Sums of squares for a spin-½ chain with XIZ, ZIX, XXX, XXZ and ZXX terms

Each site n ∈ ℤ has a spin ½, with Pauli matrices Xₙ, Yₙ, Zₙ, and

H = Σₙ [XₙZₙ₊₂ + ZₙXₙ₊₂ − 1.5 XₙXₙ₊₁Xₙ₊₂ − XₙXₙ₊₁Zₙ₊₂ − ZₙXₙ₊₁Xₙ₊₂].

Bound the ground-state energy per site, e, by writing H as a constant plus squares.

Bounds are rounded outwards (lower ones down, upper ones up), but values after ≈ are rounded to the nearest. Gaps come from the printed numbers.

Term by term, e ≥ −5.5. Anticommuting terms do better, with a term shared among its translates where that helps: (X₁Z₃ − 0.5X₂X₃Z₄ − 0.5X₃X₄Z₅)² = 1.5 and (−1.5X₁X₂X₃ − 0.5Z₁X₂X₃ − 0.5Z₂X₃X₄ + Z₃X₅)² = 3.75, so e ≥ −√1.5 − √3.75 ≥ −3.162.

A square A†A has a nonnegative mean, and a Pauli string's lies in [−1, 1]. Write ≃ for equality once summed over translates.
A = 6 + 4X₁Z₃ − 2X₂X₃Z₄ − 3X₃X₄X₅ − 2X₃X₄Z₅ has A†A = 69 + 48X₁Z₃ − 24X₂X₃Z₄ − 36X₃X₄X₅ − 24X₃X₄Z₅ ≃ 69 + 48X₁Z₃ − 36X₁X₂X₃ − 48X₁X₂Z₃.
B = 6 + 4Z₃X₅ − 3X₁X₂X₃ − 2Z₁X₂X₃ − 2Z₂X₃X₄ has B†B = 69 + 48Z₃X₅ − 36X₁X₂X₃ − 24Z₁X₂X₃ − 24Z₂X₃X₄ ≃ 69 + 48Z₁X₃ − 36X₁X₂X₃ − 48Z₁X₂X₃.
The summand of H is then ≃ (1/48) A†A + (1/48) B†B − 23/8, so e ≥ −23/8 ≈ −2.8750.

Matrix-product states of bond dimension χ give e ≤ −2.169 (χ = 2), −2.259 (χ = 4), −2.283 (χ = 8) and −2.284 (χ = 16 to 32). From its unrounded means, the best has ⟨A†A⟩ = 14.17 and ⟨B†B⟩ = 14.17. With their weights these contribute 0.295 + 0.295 = 0.590, which up to rounding is its excess over −23/8. The best product state found has −2.121, which puts the correlation energy at about 0.163. Gaps to −2.284 below are fractions of that.

A semidefinite program finds the best squares built from all strings, of limited length, in a window of sites, with leftover terms of H bounded by their size:

most factors | most sites spanned | window | strings | e ≥ | gap | time
1 | 1 | 4 | 13 | −5.5 | 20× | 0.01 s
1 | 1 | 12 | 37 | −5.5 | 20× | 0.03 s
2 | 2 | 4 | 40 | −2.801 | 317% | 0.04 s
2 | 2 | 10 | 112 | −2.776 | 302% | 0.4 s
2 | 3 | 6 | 100 | −2.447 | 100% | 0.3 s
3 | 3 | 4 | 112 | −2.795 | 313% | 0.2 s
3 | 3 | 6 | 208 | −2.382 | 60% | 3 s
2 | 3 | 10 | 184 | −2.424 | 86% | 2 s

So −2.382 ≤ e ≤ −2.284. The lower bound comes from the row (3, 3, 6), by a separate certificate that is not printed. The row (2, 3, 6) falls from −2.447 to −2.588 when the squares may not use Xₙ anywhere, −2.505 without XₙXₙ₊₁, −2.502 without Zₙ, −2.470 without XₙXₙ₊₂, −2.467 without ZₙXₙ₊₁, −2.466 without XₙYₙ₊₂, −2.466 without YₙXₙ₊₂ and −2.465 without Yₙ. Other strings, which it uses no more than these, were not tested.

uncertified mean | best row's optimum | trial state
XₙZₙ₊₂ | −0.512 | −0.435
ZₙXₙ₊₂ | −0.512 | −0.435
XₙXₙ₊₁Xₙ₊₂ | 0.377 | 0.443
XₙXₙ₊₁Zₙ₊₂ | 0.396 | 0.376
ZₙXₙ₊₁Xₙ₊₂ | 0.396 | 0.376